# Onsager's bound, improved by the squares of the random-phase approximation: 5 electrons in 4 orbitals of HOCH₂···H···OOH with H1 1.21 Å from C and 1.36 Å from O7

The reacting complex HOCH₂···H···OOH, with H1 1.21 Å from C and 1.36 Å from O7, in a straight line. We keep 5 electrons in 4 localized ROHF/6-31G orbitals of the doublet, and freeze the other 30. Filled in the mean field: 1 = s(O7), 2 = σ(H1–C). Half filled: 3 = p(O7). Empty: 4 = σ*(H1–C). The exchange integrals (pq|pq) listed below are rounded up, to keep the repulsion positive.

H = Σ h_pq E_pq + ½ Σ (pq|rs) (E_pq E_rs − δ_qr E_ps), where E_pq = a†_p↑ a_q↑ + a†_p↓ a_q↓. It is defined by these rounded integrals, in units of 10 millihartree, with h_pq = h_qp and (pq|rs) = (qp|rs) = (rs|pq). Any others are zero.
h11 = −332, h22 = −213, h33 = −259, h44 = −145, h12 = −13, h14 = 12, h23 = −1, h24 = −22
(11|11) = 84, (11|22) = 30, (11|33) = 75, (11|44) = 37, (22|22) = 67, (22|33) = 27, (22|44) = 62, (33|33) = 78, (33|44) = 34, (44|44) = 64
(12|12) = 1, (13|13) = 15, (14|14) = 3, (24|24) = 16, (34|34) = 1
(11|12) = 2, (11|14) = −9, (11|24) = 8, (22|12) = −2, (22|14) = 2, (33|12) = 1, (33|14) = −7, (33|24) = 7, (44|12) = −1, (44|14) = 1, (44|24) = 4
(12|24) = 2, (13|34) = −2, (14|24) = −1

Proved bounds are rounded outwards, the gaps between them come from the printed numbers, and a number after “at most” is rounded up. Means, estimates and other approximate numbers below are rounded one at a time, so a list of them can miss its exact total in the last digit, and one that shows as zero may just be small. The bounds and gains that are used to compare choices come from unrounded coefficients, so a proof with rounded ones can differ from them. Choices that are combined are tuned again together, so their gains do not simply add.

The aim is to bound the lowest energy E of 5 electrons from below, by writing H as nonnegative operators plus a one-electron operator. Write E12 for E_pq with p = 1 and q = 2, n1 = E11, T12 = E12 + E21 and |A|² = A†A.

## The repulsion as a sum of squares

Measure the densities from their mean-field values: δn1 = n1 − 2, δn2 = n2 − 2, δn3 = n3 − 1 and δn4 = n4. Let X_pq be δn_p for p = q and T_pq for p < q, and W = ½ Σ (pq|rs) X_pq X_rs, summed over p ≤ q and r ≤ s. Then H − W = Σ h_pq E_pq + J − S. Here J is the mean field's Hartree potential less its Hartree energy, and S = ½ Σ (pr|rq) E_pq is the self-interaction:
J = −665 + 303 n1 + 221 n2 + 282 n3 + 232 n4 + T12 − 21 T14 + 23 T24
S = 51.5 n1 + 42 n2 + 47 n3 + 42 n4 − 0.5 T12 − 4 T14 + 2 T24

Completing the square in each X in turn (a Cholesky factorization) writes W as a sum of squares of Hermitian operators, whose weights are all positive: δn1 42, δn2 28, δn3 5.5, δn4 2.7, T12 0.36, T13 7.5, T14 0.54, T24 4.9, T34 0.37. Dropping W, as Onsager did, leaves
H ≥ −665 − 80.5 n1 − 34 n2 − 24 n3 + 45 n4 − 11.5 T12 − 5 T14 − T23 − T24
A one-electron operator is least when the lowest eigenvectors of its matrix are filled with two electrons each. Its eigenvalues, rounded down, are −83.4, −31.44, −23.88 and 45.2, so E ≥ −665 − 2·83.4 − 2·31.44 − 23.88 = −918.56. Here and below, weights and slacks are shown rounded, but the weights' signs and the bounds on the eigenvalues were checked in exact arithmetic.

## A trial state

H is small enough to diagonalize numerically, so we use the ground state and its energy to choose a short trial state, allowing up to seven configurations and 26 determinants in all. For an upper bound, mix these configurations, where |22↑0⟩ means a†_1↑ a†_1↓ a†_2↑ a†_2↓ a†_3↑ acting on the vacuum, and so on:
φ1 = |22↑0⟩
φ2 = |20↑2⟩
φ3 = |↑2↑↓⟩ − |↑2↓↑⟩
φ4 = |↑↓↑2⟩ − |↓↑↑2⟩
The determinant |22↑0⟩ has the energy −2·332 − 2·213 − 259 + 84 + 67 + 4·30 + 2·75 + 2·27 − 2·1 − 15 = −891. By the Slater–Condon rules, the lower triangle of ⟨φi|H + 891|φj⟩ is
φ1: 0
φ2: 16, 170
φ3: 4, 2, 310
φ4: 2, −22, −3, 465
Take ψ = 100 φ1 − 9 φ2 − φ3 − φ4. Then ⟨ψ|H + 891|ψ⟩ = −15821 and ⟨ψ|ψ⟩ = 10085, so E ≤ −891 − 15821/10085 ≤ −892.56.

## Where the slack is

Dropping W treats every X as if it could stay at zero. But in |22↑0⟩ a transition density T_ia, from an orbital i to an emptier orbital a, has ⟨T_ia²⟩ = n_i − n_a, so the loss should be near ½ Σ (n_i − n_a)(ia|ia) = 0.5·15 + 3 + 16 + 0.5·1 = 27. The bounds are in fact about 26.00 apart, of which ⟨W⟩ in ψ is 24.24, and 1.75 is the one-electron operator's mean in ψ above its minimum. Rounding accounts for the remaining 0.01.

## Squares that nearly vanish on the ground state

The de-excitation E_ia gives zero on the mean-field state, so a square built around it wastes little. With a little T_ia added, w E_ia + c T_ia = (w + c) E_ia + c E_ai has the form of an annihilation operator of the random-phase approximation. For any C = Σ c_pq X_pq and w > 0,
|w E_ia + C|²/w = w E_ai E_ia + ½ (T_ia C + C T_ia) + C²/w + ½ [E_ai − E_ia, C].
The two middle terms come out of W. The commutator is a one-electron operator, by [E_pq, E_rs] = δ_qr E_ps − δ_ps E_rq. The first term has to be paid for by the gap between the two orbitals' levels, which are the coefficients of n_i and n_a in the bound on H above. The operator E_ai E_ia is at most 2, and vanishes if a is empty or i is full, so for any split w = u + v with u, v ≥ 0,
2u (2 − n_i) + 2v n_a − w E_ai E_ia ≥ 0.
Subtracting this from H raises level i by 2u and lowers level a by 2v. For an estimate take C = c T_ia alone. It uses up the term ½ K T_ia² of W, where K = (ia|ia), when c + c²/w = K/2, and its commutator c (n_a − n_i) then gains c for each electron that i has more than a. The levels meet when 2w + 2c reaches their gap Δ, which gives c = KΔ/(2K + 2Δ).

| excitation i → a | K | Δ | c | w | estimated gain |
| --- | --- | --- | --- | --- | --- |
| 1 → 3 | 15 | 56.5 | 5.93 | 22.3 | 5.9 |
| 1 → 4 | 3 | 125.5 | 1.46 | 61.3 | 2.9 |
| 2 → 4 | 16 | 79 | 6.653 | 32.8 | 13.3 |
| 3 → 4 | 1 | 69 | 0.5 | 34.0 | 0.5 |

Excitations that share an orbital have to share its distance from the Fermi level, so begin with the best set that share none, leaving out any that gains under a tenth as much as the largest. That is 1 → 3 and 2 → 4, for an estimated gain of 19.2. Once T_ia² is used up, W can stay positive only if its other terms with T_ia go too. So each further X_pq enters C with about (ia|pq)/(1 + 2c/w), less whatever any other squares already take of that coupling. Since all the levels have to fit around one Fermi level, we take w and its split into u and v from a numerical optimization of every coefficient, and then tune them to suit this rule for C.

For 1 → 3 take u = 1.1 and v = 0:
4.4 − 2.2 n1 − 1.1 E31E13 ≥ 0
|1.1 E13 + C13|²/1.1 ≥ 0, with C13 = 2.37 T13 − 0.4 T34
½ [E31 − E13, C13] = −2.37 n1 + 2.37 n3 + 0.2 T14

For 2 → 4 take u = 0 and v = 24:
48 n4 − 24 E42E24 ≥ 0
|24 E24 + C24|²/24 ≥ 0, with C24 = 6.32 T24 + 5.2 δn1 + 4.6 δn3 + 2.6 δn4 + 1.3 T12 − 0.7 T14
½ [E42 − E24, C24] = −6.32 n2 + 6.32 n4 + 0.35 T12 + 0.65 T14 − 1.3 T24

Subtract all these nonnegative operators from H. An exact Cholesky factorization confirms that what remains of W is still a sum of squares. Its terms in the T_ia² are roughly
0.024 T13² + 1.5 T14² + 0.016 T24² + 0.35 T34²
Dropping it leaves
H ≥ −669.4 − 75.93 n1 − 27.68 n2 − 26.37 n3 − 9.32 n4 − 11.85 T12 − 5.85 T14 − T23 + 0.3 T24
Its eigenvalues, rounded down, are −79.14, −26.9, −24.57 and −8.71, so E ≥ −669.4 − 2·79.14 − 2·26.9 − 24.57 = −906.05.

The lower bound is at most 13.49 below the upper bound. Evaluating each nonnegative part in ψ shows where that slack lies.

| part | slack |
| --- | --- |
| the bound on E31E13 | 0.00 |
| the square for 1 → 3 | 5.19 |
| the bound on E42E24 | 0.41 |
| the square for 2 → 4 | 1.08 |
| what remains of W | 3.57 |
| the one-electron part | 3.23 |
| rounding of the total and of the rows above | 0.01 |

## What to add next

- A square for another excitation takes its exchange integral out of W, but competes for the same gaps.
- The bound on E_ai E_ia is loose when both electrons have moved from i to a. Squares of pair operators can put that slack to use. A plain square leaves a loss of K − 2c = K²/(K + Δ), which is roughly twice the pair's true correlation energy, so they should win back about half of that.
- Any sum q of the δn is an integer, so q(q + 1) ≥ 0 and q(q − 1) ≥ 0. Subtracting a multiple of the first spends some of W to lower those orbitals' levels, and of the second to raise them, which can leave more room for u and v.
- A leftover term in T_ia lets the one-electron part mix i and a without paying any repulsion. Centring the squares on another density adds that density's potential, which can cancel the term.

With every coefficient optimized numerically, the inequalities used so far would give about −905.78. The table has a selection of candidates. The last column is how much each candidate would add to that, optimized in the same way (computed, not proved).

| candidate | evidence | gain |
| --- | --- | --- |
| a square for 1 → 4 | what remains of W's T14² term is 2.9 in ψ, and level 4 is now 66.6 above level 1 | 3.24 |
| a square for 3 → 4 | what remains of W's T34² term is 0.4 in ψ, and level 4 is now 17.1 above level 3 | 1.02 |
| pair squares for 2 → 4 | ½ K²/(K + Δ) ≈ 1.35 | 0.71 |
| a downward shift of levels 2 and 4 | now at −27.7 and −9.3 | 2.96 |
| an upward shift of levels 2 and 4 | now at −27.7 and −9.3 | 0.00 |
| a downward shift of level 3 | now at −26.4 | 0.00 |
| an upward shift of level 3 | now at −26.4 | 2.47 |
| new centres | T14 has the coefficient −5.9, and level 4 is now 66.6 above level 1 | 3.15 |

Go through the best candidates in order of gain, keeping each that still adds enough to those already kept, up to three now and two more in a second and last round. What counts as enough is set afresh in each round, from its best gain and the distance to the upper bound. Take a square for 1 → 4, new centres and a downward shift of levels 2 and 4, for a bound of about −897.95.

After that the others would add: a square for 3 → 4, 0.27; pair squares for 2 → 4, 1.25; an upward shift of levels 2 and 4, 0.00; a downward shift of level 3, 0.00; an upward shift of level 3, 0.21.

Take pair squares for 2 → 4 as well, for a bound of about −896.70.

## The improved proof

Start again from Onsager's form of H, with new weights and with operators D in place of the C. The weights are found as before, and the D follow the same rule as the C. With that rule and the rounding, the proof can fall short of the optimized bound.

With the pair operator P_p = a_p↓ a_p↑, the bound on E_ai E_ia still holds after subtracting 2u |P_i†|² + 2v |P_a|². Put in their place 2u |P_i† + t P_a†|² + 2v |P_a + t P_i|², which nearly vanish if −t is near the amplitude for moving the pair from i to a. Since 2 (P_a†P_i + P_i†P_a) = T_ia² − 2 E_ai E_ia + n_a − n_i, 2|P_i|² ≤ n_i and 2|P_a†|² ≤ 2 − n_a, that gives
2u (2 − n_i) + 2v n_a + ½ s (T_ia² + n_a − n_i) + u t² (2 − n_a) + v t² n_i − w E_ai E_ia ≥ 0,
where s = 2 (u + v) t and w = u + v + s. We round u t² and v t² up.

For 1 → 3 take u = 13.6 and v = 0:
54.4 − 27.2 n1 − 13.6 E31E13 ≥ 0
|13.6 E13 + D13|²/13.6 ≥ 0, with D13 = 5.37 T13 − 1.1 T34
½ [E31 − E13, D13] = −5.37 n1 + 5.37 n3 + 0.55 T14

For 2 → 4 take u = 0, v = 20.8 and s = 5.7, so that t ≈ 0.14:
−2.45 n2 + 44.45 n4 + 2.85 T24² − 26.5 E42E24 ≥ 0
|26.5 E24 + D24|²/26.5 ≥ 0, with D24 = 4.41 T24 + 5.8 δn1 + 5.1 δn3 + 3 δn4 + 1.5 T12 − 0.58 T14
½ [E42 − E24, D24] = −4.41 n2 + 4.41 n4 + 0.29 T12 + 0.75 T14 − 1.5 T24

For 1 → 4 take u = 3 and v = 4.9:
12 − 6 n1 + 9.8 n4 − 7.9 E41E14 ≥ 0
|7.9 E14 + D14|²/7.9 ≥ 0, with D14 = 1.27 T14 − 6.6 δn1 + 1.5 δn2 − 5.1 δn3 + 0.9 δn4 − 0.17 T24
½ [E41 − E14, D14] = −1.27 n1 + 1.27 n4 + 0.085 T12 − 3.75 T14

To shift the levels take
15.2(δn2 + δn4)(δn2 + δn4 + 1) ≥ 0

To recentre, replace each X by X − x in the D and in what remains of W, and each E_ia in its square by E_ia − x_ia/2. These squares stay nonnegative, and the commutators don't change. The x are tuned numerically along with the weights, and x_ia tends to have the opposite sign to the leftover coefficient of T_ia:
−0.04 for δn1, −0.04 for δn2, 0.04 for δn3, 0.04 for δn4, 0.08 for T12, −0.06 for T13, 0.22 for T14, −0.06 for T24, −0.14 for T34
The old squares minus the new ones is linear in the X, and joins the one-electron part. It is Σ (pq|rs) x_pq (X_rs − ½ x_rs) + ½ Σ (w − 2s) x_ia (T_ia − ½ x_ia), less 2λ q(x)(q − ½ q(x)) for each shift λ q(q ± 1), where q(x) is q at X = x. That comes to
6.05358 − 2.38 n1 − 0.04 n2 − 1.48 n3 − 0.14 n4 − 0.04 T12 − 1.028 T13 + 1.629 T14 − 1.353 T24 − 0.02 T34

Subtract all these nonnegative operators from H. An exact Cholesky factorization confirms that what remains of W is still a sum of squares. Its terms in the T_ia² are roughly
0.0096 T13² + 0.013 T14² + 0.0025 T24² + 0.41 T34²
Dropping it leaves
H ≥ −694.94642 − 43.04 n1 − 42.38 n2 − 30.85 n3 − 30.27 n4 − 11.915 T12 − 1.028 T13 − 0.921 T14 − T23 − 0.853 T24 − 0.02 T34
Its eigenvalues, rounded down, are −54.78, −30.8, −30.77 and −30.2, so E ≥ −694.94642 − 2·54.78 − 2·30.8 − 30.77 = −896.87642.

The lower bound is at most 4.32 below the upper bound. Evaluating each nonnegative part in ψ shows where that slack lies.

| part | slack |
| --- | --- |
| the bound on E31E13 | 0.01 |
| the square for 1 → 3 | 2.19 |
| the bound on E42E24 | 0.13 |
| the square for 2 → 4 | 0.25 |
| the bound on E41E14 | 0.16 |
| the square for 1 → 4 | 0.59 |
| 15.2(δn2 + δn4)(δn2 + δn4 + 1) | 0.01 |
| what remains of W | 0.58 |
| the one-electron part | 0.38 |
| rounding of the total and of the rows above | 0.02 |

## Result

So, rounding outwards, −896.88 ≤ E ≤ −892.56 is proved for this Hamiltonian. The window is 4.32 wide (about 43 millihartree), against the 1.56 by which the upper bound lies below the mean-field determinant. Diagonalizing in floating point gives E ≈ −892.64, which isn't part of the proof.

# The same method for 3 electrons in 4 orbitals of MnH₂F₂²⁻ with its Mn–F5 bond stretched to 3.60 Å

MnH₂F₂²⁻, tetrahedral at the metal, with its Mn–F5 bond stretched from 1.92 to 3.60 Å. Its heavy atoms lie in the xy plane. Bond lengths in Å: Mn–H2, Mn–H3 1.67. We keep 3 electrons in 4 localized ROHF/def2-SVP orbitals of the doublet, and freeze the other 44. Filled in the mean field: 1 = σ(Mn–H3). Half filled: 2 = d(Mn). Empty: 3 = σ*(H2–Mn–H3), 4 = dxz(Mn).

H = Σ h_pq E_pq + ½ Σ (pq|rs) (E_pq E_rs − δ_qr E_ps), where E_pq = a†_p↑ a_q↑ + a†_p↓ a_q↓. It is defined by these rounded integrals, in millihartree, with h_pq = h_qp and (pq|rs) = (qp|rs) = (rs|pq). Any others are zero.
h11 = −910, h22 = −786, h33 = −234, h44 = −720, h12 = 24, h13 = −65, h14 = −48, h23 = −22, h24 = 3, h34 = 28
(11|11) = 529, (11|22) = 321, (11|33) = 289, (11|44) = 334, (22|22) = 839, (22|33) = 354, (22|44) = 759, (33|33) = 290, (33|44) = 353, (44|44) = 807
(12|12) = 3, (13|13) = 43, (14|14) = 22, (23|23) = 14, (24|24) = 30, (34|34) = 13
(11|12) = −6, (11|13) = 89, (11|14) = −26, (11|23) = 11, (11|24) = −3, (11|34) = −24, (22|12) = −17, (22|13) = −26, (22|14) = 76, (22|23) = 60, (33|12) = −5, (33|13) = 10, (33|14) = 9, (33|23) = 11, (44|12) = −18, (44|13) = −20, (44|14) = 81, (44|23) = 55
(12|14) = −3, (12|23) = −4, (12|24) = 5, (12|34) = 1, (13|14) = −20, (13|23) = −1, (13|34) = −11, (14|23) = 7, (14|24) = −2, (14|34) = 1, (24|34) = 4

The aim is to bound the lowest energy E of 3 electrons from below, by writing H as nonnegative operators plus a one-electron operator.

## The repulsion as a sum of squares

Measure the densities from their mean-field values: δn1 = n1 − 2, δn2 = n2 − 1, δn3 = n3 and δn4 = n4. Then H − W = Σ h_pq E_pq + J − S.
J = −2119.5 + 1379 n1 + 1481 n2 + 932 n3 + 1427 n4 − 29 T12 + 152 T13 + 24 T14 + 82 T23 − 6 T24 − 48 T34
S = 298.5 n1 + 443 n2 + 180 n3 + 436 n4 − 13 T12 + 48 T13 + 24.5 T14 + 37.5 T23 − 1.5 T24 − 10 T34

Completing the square in each X in turn (a Cholesky factorization) writes W as a sum of squares of Hermitian operators, whose weights are all positive: δn1 265, δn2 322, δn3 41, δn4 56, T12 1.3, T13 7.3, T14 1.5, T23 2.5, T24 7.9, T34 3.4. Dropping W, as Onsager did, leaves
H ≥ −2119.5 + 170.5 n1 + 252 n2 + 518 n3 + 271 n4 + 8 T12 + 39 T13 − 48.5 T14 + 22.5 T23 − 1.5 T24 − 10 T34
Its eigenvalues, rounded down, are 147.8, 250.1, 288.2 and 525.2, so E ≥ −2119.5 + 2·147.8 + 250.1 = −1573.8.

## A trial state

H is small enough to diagonalize numerically, so we use the ground state and its energy to choose a short trial state, allowing up to seven configurations and 26 determinants in all. For an upper bound, mix these configurations, where |2↑00⟩ means a†_1↑ a†_1↓ a†_2↑ acting on the vacuum, and so on:
φ1 = |2↑00⟩
φ2 = |0↑20⟩
φ3 = |0↑↑↓⟩ − |0↑↓↑⟩
φ4 = |0↑02⟩
The determinant |2↑00⟩ has the energy −2·910 − 786 + 529 + 2·321 − 3 = −1438. By the Slater–Condon rules, the lower triangle of ⟨φi|H + 1438|φj⟩ is
φ1: 0
φ2: 43, 1168
φ3: −40, 56, 2310
φ4: 22, 13, 56, 1507
Take ψ = 50 φ1 − 2 φ2 + φ3 − φ4. Then ⟨ψ|H + 1438|ψ⟩ = −6595 and ⟨ψ|ψ⟩ = 2507, so E ≤ −1438 − 6595/2507 ≤ −1440.6.

## Where the slack is

Dropping W treats every X as if it could stay at zero. But in |2↑00⟩ a transition density T_ia, from an orbital i to an emptier orbital a, has ⟨T_ia²⟩ = n_i − n_a, so the loss should be near ½ Σ (n_i − n_a)(ia|ia) = 0.5·3 + 43 + 22 + 0.5·14 + 0.5·30 = 88.5. The bounds are in fact about 133.2 apart, of which ⟨W⟩ in ψ is 84.3, and 48.9 is the one-electron operator's mean in ψ above its minimum.

## Squares that nearly vanish on the ground state

| excitation i → a | K | Δ | c | w | estimated gain |
| --- | --- | --- | --- | --- | --- |
| 1 → 2 | 3 | 81.5 | 1.4 | 39 | 1 |
| 1 → 3 | 43 | 347.5 | 19 | 155 | 38 |
| 1 → 4 | 22 | 100.5 | 9 | 41 | 18 |
| 2 → 3 | 14 | 266 | 7 | 126 | 7 |
| 2 → 4 | 30 | 19 | 6 | 4 | 6 |

Excitations that share an orbital have to share its distance from the Fermi level, so begin with the best set that share none, leaving out any that gains under a tenth as much as the largest. That is 1 → 3 and 2 → 4, for an estimated gain of 44. Once T_ia² is used up, W can stay positive only if its other terms with T_ia go too. So each further X_pq enters C with about (ia|pq)/(1 + 2c/w), less whatever any other squares already take of that coupling.

For 1 → 3 take u = 0 and v = 64:
128 n3 − 64 E31E13 ≥ 0
|64 E13 + C13|²/64 ≥ 0, with C13 = 16.9 T13 + 58.1 δn1 − 17 δn2 + 6.5 δn3 − 13.1 δn4 − 13.1 T14 − 0.7 T23 − 7.2 T34
½ [E31 − E13, C13] = −16.9 n1 + 16.9 n3 + 0.35 T12 + 25.8 T13 + 3.6 T14 − 6.55 T34

For 2 → 4 take u = 0 and v = 1:
2 n4 − E42E24 ≥ 0
|E24 + C24|²/1 ≥ 0, with C24 = 3.3 T24 − 0.4 δn1 + 0.6 T12 − 0.3 T14 + 0.5 T34
½ [E42 − E24, C24] = −3.3 n2 + 3.3 n4 + 0.15 T12 + 0.3 T14 − 0.25 T23

Subtract all these nonnegative operators from H. An exact Cholesky factorization confirms that what remains of W is still a sum of squares. Its terms in the T_ia² are roughly
1.1 T12² + 0.14 T13² + 8.2 T14² + 7.0 T23² + 0.81 T24²
Dropping it leaves
H ≥ −2119.5 + 187.4 n1 + 255.3 n2 + 373.1 n3 + 265.7 n4 + 7.5 T12 + 13.2 T13 − 52.4 T14 + 22.75 T23 − 1.5 T24 − 3.45 T34
Its eigenvalues, rounded down, are 160.3, 251, 291 and 379, so E ≥ −2119.5 + 2·160.3 + 251 = −1547.9.

The lower bound is at most 107.3 below the upper bound.

| part | slack |
| --- | --- |
| the bound on E31E13 | 0.3 |
| the square for 1 → 3 | 10.0 |
| the bound on E42E24 | 0.0 |
| the square for 2 → 4 | 11.4 |
| what remains of W | 26.2 |
| the one-electron part | 59.4 |

## What to add next

With every coefficient optimized numerically, the inequalities used so far would give about −1545.9. The table has a selection of candidates. The last column is how much each candidate would add to that, optimized in the same way (computed, not proved).

| candidate | evidence | gain |
| --- | --- | --- |
| a square for 1 → 2 | what remains of W's T12² term is 1 in ψ, and level 2 is now 68 above level 1 | 3.1 |
| a square for 1 → 4 | what remains of W's T14² term is 16 in ψ, and level 4 is now 78 above level 1 | 49.5 |
| a square for 2 → 3 | what remains of W's T23² term is 7 in ψ, and level 3 is now 118 above level 2 | 9.7 |
| pair squares for 1 → 3 | ½ K²/(K + Δ) ≈ 2.4 | 2.7 |
| a downward shift of levels 1 and 3 | now at 187 and 373 | 6.7 |
| a downward shift of level 2 | now at 255 | 1.1 |
| an upward shift of level 2 | now at 255 | 0.0 |
| an upward shift of level 4 | now at 266 | 9.4 |
| new centres | T14 has the coefficient −52, and level 4 is now 78 above level 1 | 30.6 |

Take a square for 1 → 4 and new centres, for a bound of about −1480.6.

After that the others would add: a square for 1 → 2, 3.5; a square for 2 → 3, 9.9; pair squares for 1 → 3, 2.6; a downward shift of levels 1 and 3, 0.5; a downward shift of level 2, 2.3; an upward shift of level 2, 0.0; an upward shift of level 4, 3.3.

Take a square for 2 → 3 as well, for a bound of about −1470.7.

## The improved proof

Start again from Onsager's form of H, with new weights and with operators D in place of the C.

For 1 → 3 take u = 0 and v = 72:
144 n3 − 72 E31E13 ≥ 0
|72 E13 + D13|²/72 ≥ 0, with D13 = 16.6 T13 + 59 δn1 − 9 δn2 + 8 δn3 − 4 δn4 − 8.7 T14 − 0.1 T23 − 0.2 T24 − 8 T34
½ [E31 − E13, D13] = −16.6 n1 + 16.6 n3 + 0.05 T12 + 25.5 T13 + 4 T14 − 4.35 T34

For 2 → 4 take u = 0 and v = 6:
12 n4 − 6 E42E24 ≥ 0
|6 E24 + D24|²/6 ≥ 0, with D24 = 6.5 T24 − δn1 + δn2 + δn4 + T12 − 0.1 T14 + T34
½ [E42 − E24, D24] = −6.5 n2 + 6.5 n4 + 0.05 T12 + 0.5 T14 − 0.5 T23

For 1 → 4 take u = 43 and v = 0:
172 − 86 n1 − 43 E41E14 ≥ 0
|43 E14 + D14|²/43 ≥ 0, with D14 = 8.2 T14 − 9 δn1 + 51 δn2 + 7 δn3 + 56 δn4 − 2 T12 − 5.2 T13 + 3.7 T23 − 1.3 T24 − T34
½ [E41 − E14, D14] = −8.2 n1 + 8.2 n4 + 0.65 T12 + 0.5 T13 − 32.5 T14 − T24 − 2.6 T34

For 2 → 3 take u = 0 and v = 30:
60 n3 − 30 E32E23 ≥ 0
|30 E23 + D23|²/30 ≥ 0, with D23 = 5.4 T23 + 9 δn1 + 37 δn2 + 7 δn3 + 33 δn4 − 3 T12 + 1.3 T14 + 0.1 T24
½ [E32 − E23, D23] = −5.4 n2 + 5.4 n3 − 1.5 T13 + 15 T23 + 0.05 T34

To recentre, replace each X by X − x in the D and in what remains of W, and each E_ia in its square by E_ia − x_ia/2. The x are tuned numerically along with the weights, and x_ia tends to have the opposite sign to the leftover coefficient of T_ia:
−0.06 for δn1, −0.14 for δn2, 0.04 for δn3, 0.16 for δn4, −0.52 for T12, −0.04 for T13, 0.32 for T14, −0.32 for T23, 0.12 for T24, 0.02 for T34
The old squares minus the new ones is linear in the X, and joins the one-electron part. It is Σ (pq|rs) x_pq (X_rs − ½ x_rs) + ½ Σ w x_ia (T_ia − ½ x_ia). That comes to
28.7994 − 24.8 n1 + 13.88 n2 + 2.74 n3 + 35.42 n4 − 0.96 T12 − 13.96 T13 + 18.06 T14 − 4.74 T23 + 0.98 T24 + 2.42 T34

Subtract all these nonnegative operators from H. An exact Cholesky factorization confirms that what remains of W is still a sum of squares. Its terms in the T_ia² are roughly
0.94 T12² + 0.44 T13² + 0.13 T14² + 0.31 T23² + 1.4 T24²
Dropping it leaves
H ≥ −2262.7006 + 256.5 n1 + 277.78 n2 + 294.74 n3 + 279.72 n4 + 6.29 T12 + 0.54 T13 − 2.44 T14 + 3.26 T23 + 0.48 T24 − 0.68 T34
Its eigenvalues, rounded down, are 254.5, 278.8, 279.9 and 295.4, so E ≥ −2262.7006 + 2·254.5 + 278.8 = −1474.9006.

The lower bound is at most 34.4 below the upper bound.

| part | slack |
| --- | --- |
| the bound on E31E13 | 0.3 |
| the square for 1 → 3 | 7.0 |
| the bound on E42E24 | 0.0 |
| the square for 2 → 4 | 7.3 |
| the bound on E41E14 | 0.4 |
| the square for 1 → 4 | 7.1 |
| the bound on E32E23 | 0.2 |
| the square for 2 → 3 | 2.3 |
| what remains of W | 6.6 |
| the one-electron part | 3.2 |

## Result

So, rounding outwards, −1475.0 ≤ E ≤ −1440.6 is proved for this Hamiltonian. The window is 34.4 millihartree wide, against the 2.6 by which the upper bound lies below the mean-field determinant. Diagonalizing in floating point gives E ≈ −1441.2, which isn't part of the proof.